The critical coupling of a well with an algebraic tail in three dimensions

(a) A particle in three dimensions has H = p² − λv, with ħ = 1, v = y³(1 + y/2) and y = 1/(1 + r²). Enclose the coupling λ₁ above which it has a negative level.
(b) As in (a), with v = y³(1 + y).
(c) As in (a), with v = y³(1 + 3y).

Bounds are rounded outwards (lower ones down, upper ones up), and β is rounded up. Gaps and percentages come from the rounded numbers as printed.

(a) The lowest state f is radial. Here ∇²f = f″ + 2f′/r, with weight r². Below, f, g, h and both sides of the rule for −∇² carry an unwritten factor √y, which gives the zero-energy decay. Let G invert f ↦ −∇²f; here −∇² takes yⁿ to (4n + 2)[(n + 3/2)yⁿ⁺² − nyⁿ⁺¹]. Then 1/λ₁ is the top eigenvalue of the positive Birman–Schwinger operator K = Gv. The trace of K is ∫rv dr = 1/3, so λ₁ ≥ 3.

For f > 0 and g = Kf, −∇²g = vf, so Barta's inequality and the Rayleigh quotient of g give inf f/g ≤ λ₁ ≤ ∫vfg/∫vg². Integrals use ∫yⁿ⁺¹/∫yⁿ = (2n − 1)/(2(n + 1)) with that factor squared and the weight, in units of ∫y².

With f = 1, vf = y³ + y⁴/2 and g = (1/70)h, where h = 12 + 6y + y².
  (12 + 6y + y²)(f/g − 11/3) = 26 − 22y − 11y²/3 = (1 − y)(77/3 + 11y/3) + 1/3 ≥ 0
  ∫vfh = 6 + 15/4 + 7/8 + 21/256 = 2741/256
  ∫vh² = 72 + 135/2 + 231/8 + 441/64 + 231/256 + 429/8192 = 1443597/8192
So λ₁ ≥ 11/3 > 3.6666 and λ₁ ≤ 70·(2741/256)/(1443597/8192) < 4.2532.

By the trace, K's other eigenvalues are at most 1/3 − 1443597/6139840 ≤ 0.099 = β. This f has ∫vf² = 1/2 + 5/32 = 21/32, and Temple's inequality for K gives λ₁ ≥ (∫vfg − β∫vf²)/(∫vg² − β∫vfg) = (2741/17920 − 0.099·(21/32))/(1443597/40140800 − 0.099·(2741/17920)) > 4.2260.

So 4.2260 ≤ λ₁ ≤ 4.2532, a gap of 0.64% of λ₁ itself. Numerically (uncertified) λ₁ ≈ 4.24600. On the same scale the lower bounds 3.0000, 3.6666 and 4.2260 miss it by 29%, 14% and 0.47%, and the upper by 0.17%.

(b) The trace of K is ∫rv dr = 5/12, so λ₁ ≥ 12/5 = 2.4.

With f = 1, vf = y³ + y⁴ and g = (1/105)h, where h = 22 + 11y + 3y².
  (22 + 11y + 3y²)(f/g − 35/12) = 245/6 − 385y/12 − 35y²/4 = (1 − y)(245/6 + 35y/4) ≥ 0
  ∫vfh = 11 + 165/16 + 49/16 + 63/128 = 3183/128
  ∫vh² = 242 + 605/2 + 5159/32 + 6699/128 + 2475/256 + 3861/4096 = 3148453/4096
So λ₁ ≥ 35/12 > 2.9166 and λ₁ ≤ 105·(3183/128)/(3148453/4096) < 3.3969.

By the trace, K's other eigenvalues are at most 5/12 − 449779/1527840 ≤ 0.13 = β. This f has ∫vf² = 1/2 + 5/16 = 13/16, and Temple's inequality for K gives λ₁ ≥ (∫vfg − β∫vf²)/(∫vg² − β∫vfg) = (1061/4480 − 0.13·(13/16))/(449779/6451200 − 0.13·(1061/4480)) > 3.3700.

So 3.3700 ≤ λ₁ ≤ 3.3969, a gap of 0.79% of λ₁ itself. Numerically (uncertified) λ₁ ≈ 3.39045. On the same scale the lower bounds 2.4000, 2.9166 and 3.3700 miss it by 29%, 14% and 0.60%, and the upper by 0.19%.

(c) The trace of K is ∫rv dr = 3/4, so λ₁ ≥ 4/3 > 1.3333.

With f = 1, vf = y³ + 3y⁴ and g = (1/105)h, where h = 38 + 19y + 9y².
  (38 + 19y + 9y²)(f/g − 35/22) = 490/11 − 665y/22 − 315y²/22 = (1 − y)(490/11 + 315y/22) ≥ 0
  ∫vfh = 19 + 665/16 + 231/16 + 567/128 = 10167/128
  ∫vh² = 722 + 1805 + 37639/32 + 73017/128 + 36531/256 + 104247/4096 = 18193671/4096
So λ₁ ≥ 35/22 > 1.5909 and λ₁ ≤ 105·(10167/128)/(18193671/4096) < 1.8777.

By the trace, K's other eigenvalues are at most 3/4 − 2021519/3795680 ≤ 0.22 = β. This f has ∫vf² = 1/2 + 15/16 = 23/16, and Temple's inequality for K gives λ₁ ≥ (∫vfg − β∫vf²)/(∫vg² − β∫vfg) = (3389/4480 − 0.22·(23/16))/(2021519/5017600 − 0.22·(3389/4480)) > 1.8617.

So 1.8617 ≤ λ₁ ≤ 1.8777, a gap of 0.85% of λ₁ itself. Numerically (uncertified) λ₁ ≈ 1.87348. On the same scale the lower bounds 1.3333, 1.5909 and 1.8617 miss it by 29%, 15% and 0.63%, and the upper by 0.23%.